Densest packings on the stuffed kagome lattice that avoid given separations

The infinite stuffed kagome lattice consists of the integer points (x, y), of type A where x and y are both even and B elsewhere, with metric R² = x² + xy + y². Each site has an occupation n = 0 or 1. Pairs fall into symmetry classes, and no two particles may form a pair of an excluded class.

class | R² | example | pairs per site
1 | 1 | (0,0) to (1,0), A–B | 3/2
2 | 3 | (0,0) to (1,1), A–B | 3/2
2′ | 3 | (−1,0) to (0,1), B–B | 3/2
3 | 4 | (0,1) to (2,1), B–B, ends share no class-1 neighbours | 3/2
4 | 7 | (0,0) to (2,1), A–B | 3

Bound the greatest density θ of this hard-core gas, over all configurations, when the excluded classes are {1, 3}, {1, 2, 3}, {1, 2, 2′, 3} or {1, 2, 2′, 3, 4}.

An inequality that holds in every state of a small cluster can be averaged over all the cluster's symmetry images. That makes it a linear constraint on θ = ⟨n⟩ in any configuration, periodic or not. Below, a, b, c, … are the values on a cluster's sites, in order, and brackets give the classes of their pairs. In terms of the densities on each type of site, θ = (θ_A + 3θ_B)/4.

Excluding {1, 3}.
On the pair a (0,1), b (2,1) [types BB; excluded], ⟨(1−a)(1−b)⟩ = 1 − 2θ_B ≥ 0. Hence θ ≤ 5/8.
On (0,0), (1,0) [types AB; excluded], ⟨(1−a)(1−b)⟩ = 1 − θ_A − θ_B ≥ 0. With the constraints so far, θ ≤ 1/2.
On the 5-site cluster a (0,0), b (0,1), c (2,−1), d (2,0), e (1,0) [types ABBAB; ab, bc, cd, de, ea excluded], one of a ≠ b, b ≠ c, c ≠ d, d ≠ e, e ≠ a must fail. Their failure rates obey 4(1 − θ_A − θ_B) + (1 − 2θ_B) ≥ 1, or 2 − 2θ_A − 3θ_B ≥ 0. With the constraints so far, θ ≤ 7/16.
With particles only at (0,0), (1,1), (2,1), (1,2), (3,2), (2,3), (3,3), with periods (4,0), (0,4) (16-site 2×2 cell), θ = 7/16 is attained.

Excluding {1, 2, 3}.
On (0,0), (−2,1), (0,1) [types ABB; all pairs excluded], only one particle fits, so 1 − θ_A − 2θ_B ≥ 0. With the constraints so far, θ ≤ 3/8.
With particles only at (1,0), (3,0), (0,1), (1,1), (0,3), (3,3), with periods (4,0), (0,4) (16-site 2×2 cell), θ = 3/8 is attained.

Excluding {1, 2, 2′, 3}.
On the centred triangle a (1,−1), b (−1,0), c (0,0), d (0,1) [types BBAB; all pairs excluded], only one particle fits, so 1 − θ_A − 3θ_B ≥ 0. With the constraints so far, θ ≤ 1/4.
With particles on type A and vacancies on type B, θ = 1/4 is attained.

Excluding {1, 2, 2′, 3, 4}. The bound θ ≤ 1/4 still holds.
With the same packing, θ = 1/4 is attained.

excluded classes | sites in the largest cluster that the bound uses | upper bound | packing's density | gap relative to that density
{1, 3} | 5 | 7/16 | 7/16 | 0
{1, 2, 3} | 3 | 3/8 | 3/8 | 0
{1, 2, 2′, 3} | 4 | 1/4 | 1/4 | 0
{1, 2, 2′, 3, 4} | 4 | 1/4 | 1/4 | 0